Ground-state phase diagram of the Ising model on the Shastry–Sutherland lattice

The infinite Shastry–Sutherland lattice has sites (1,−2), (−2,−1), (2,1), (−1,2), repeated with periods (6,0) and (0,6), with metric R² = x² + y². Each site has a spin σ = ±1, and H = Σ J σᵢσⱼ, counting each pair once, with couplings labelled by symmetry class.

class | R² | example | pairs per site
1 | 8 | (4,−1) to (2,1) | 1/2
2 | 10 | (2,1) to (−1,2) | 2
7 | 58 | (−5,−2) to (2,1) | 2

Bound the ground-state energy per site, E₀, for all real J₁, J₂ and J₇.

With spatial averages C = ⟨σᵢσⱼ⟩, the energy per site is E = (1/2)J₁C₁ + 2J₂C₂ + 2J₇C₇. An inequality that holds in every state of a small cluster can be averaged over all the cluster's symmetry images. That makes it a linear constraint on these moments in any configuration, periodic or not. Below, a, b, c, … are the values on a cluster's sites, in order, and brackets give the classes of their pairs.

On the triangle a (2,1), b (−1,2), c (1,4) [bc in class 1; ab, ac in 2], ⟨(b+c−a)²⟩ = 3 + 2C₁ − 4C₂ ≥ 1, as the sum is odd, so L₁ = 1 + C₁ − 2C₂ ≥ 0.
On the sites of L₁, (a+b+c)² ≥ 1 gives L₂ = 1 + C₁ + 2C₂ ≥ 0.
On the 4-site cluster a (−2,−1), b (5,2), c (2,1), d (1,−2) [bc, cd, da in 2; ab in 7], one of a ≠ b, b = c, c = d, d = a must fail. Their failure rates obey (1 + C₇)/2 + 3(1 − C₂)/2 ≥ 1, or L₃ = 2 − 3C₂ + C₇ ≥ 0.
On a (1,−2), b (2,1), c (−5,−2), d (−2,5) [ab in 2; bc, cd, da in 7], one of a = b, b ≠ c, c ≠ d, d ≠ a must fail. Their failure rates obey (1 − C₂)/2 + 3(1 + C₇)/2 ≥ 1, or L₄ = 2 − C₂ + 3C₇ ≥ 0.
On a (2,1), b (−5,−2), c (−2,5), d (1,−2) [da in 2; ab, bc, cd in 7], one of a = b, b = c, c = d, d ≠ a must fail. Their failure rates obey 3(1 − C₇)/2 + (1 + C₂)/2 ≥ 1, or L₅ = 2 + C₂ − 3C₇ ≥ 0.
On the sites of L₃, one of a = b, b ≠ c, c ≠ d, d ≠ a must fail. Their failure rates obey (1 − C₇)/2 + 3(1 + C₂)/2 ≥ 1, or L₆ = 2 + 3C₂ − C₇ ≥ 0.

These, with the obvious 1 − C₁ ≥ 0, enclose a polytope with 8 vertices. As E is linear, its least value at a vertex bounds E₀ from below.

vertex | k with Lₖ = 0 | C₁ | C₂ | C₇ | E
I | 1, 3, 5 | 1 | 1 | 1 | (J₁ + 4J₂ + 4J₇)/2
II | 2, 4, 6 | 1 | −1 | −1 | (J₁ − 4J₂ − 4J₇)/2
III | 1, 3, 4 | 0 | 1/2 | −1/2 | J₂ − J₇
IV | 2, 5, 6 | 0 | −1/2 | 1/2 | J₇ − J₂
V | 1, 2, 5 | −1 | 0 | 2/3 | (8J₇ − 3J₁)/6
VI | 1, 2, 4 | −1 | 0 | −2/3 | (−3J₁ − 8J₇)/6
VII | 3, 4 | 1 | 1/2 | −1/2 | (J₁ + 2J₂ − 2J₇)/2
VIII | 5, 6 | 1 | −1/2 | 1/2 | (J₁ − 2J₂ + 2J₇)/2

Periodic structures realize these:
I: σ = +1 everywhere.
II: σ = −1 only where x ≡ 0 mod 2 (4-site cell).
III: σ = −1 only where y ≡ 1, 2, 10, 11 mod 12 (8-site cell).
IV: σ = −1 only where y ≡ 1, 4, 8, 11 mod 12 (8-site cell).
V: σ = −1 only where y ≡ 1, 4, 5, 8, 11, 16 mod 18 (12-site cell).
VI: σ = −1 only where y ≡ 1, 2, 7 mod 9 (12-site cell).
VII: σ = −1 only where x − y ≡ 1, 3, 5, 7, 9, 11 mod 24 (16-site cell).
VIII: σ = −1 only where x − y ≡ 1, 5, 7, 11, 15, 21 mod 24 (16-site cell).

As all 8 are realized, the bound is always exact. A realized vertex is a ground state wherever no adjacent vertex (in brackets) is lower, for example:
II: 2J₂ + 6J₇ ≥ J₁ (IV), 6J₂ + 2J₇ ≥ 3J₁ (VI), 3J₂ + J₇ ≥ 0 (VII), J₂ + 3J₇ ≥ 0 (VIII).
III: J₁ + 2J₂ + 6J₇ ≥ 0 (I), 3J₁ + 6J₂ + 2J₇ ≤ 0 (VI), J₁ ≥ 0 (VII).
IV: J₁ ≥ 2J₂ + 6J₇ (II), 6J₂ + 2J₇ ≥ 3J₁ (V), J₁ ≥ 0 (VIII).
V: 3J₁ + 6J₂ + 2J₇ ≥ 0 (I), 3J₁ ≥ 6J₂ + 2J₇ (IV), J₇ ≤ 0 (VI).
VI: 3J₁ ≥ 6J₂ + 2J₇ (II), 3J₁ + 6J₂ + 2J₇ ≥ 0 (III), J₇ ≥ 0 (V).
VII: J₂ + 3J₇ ≥ 0 (I), 3J₂ + J₇ ≤ 0 (II), J₁ ≤ 0 (III).
VIII: 3J₂ + J₇ ≥ 0 (I), J₂ + 3J₇ ≤ 0 (II), J₁ ≤ 0 (IV).

The last table starts from the box in which each moment has its own range, and admits the Lₖ by cluster size. It counts the region's vertices and those that a structure realizes. The searches whose results were kept took 0.4 s.

inequalities | vertices | realized | relative volume
none | 8 | 2 | 3.27
up to 3 sites | 6 | 2 | 1.64
up to 4 sites | 8 | 8 | 1.00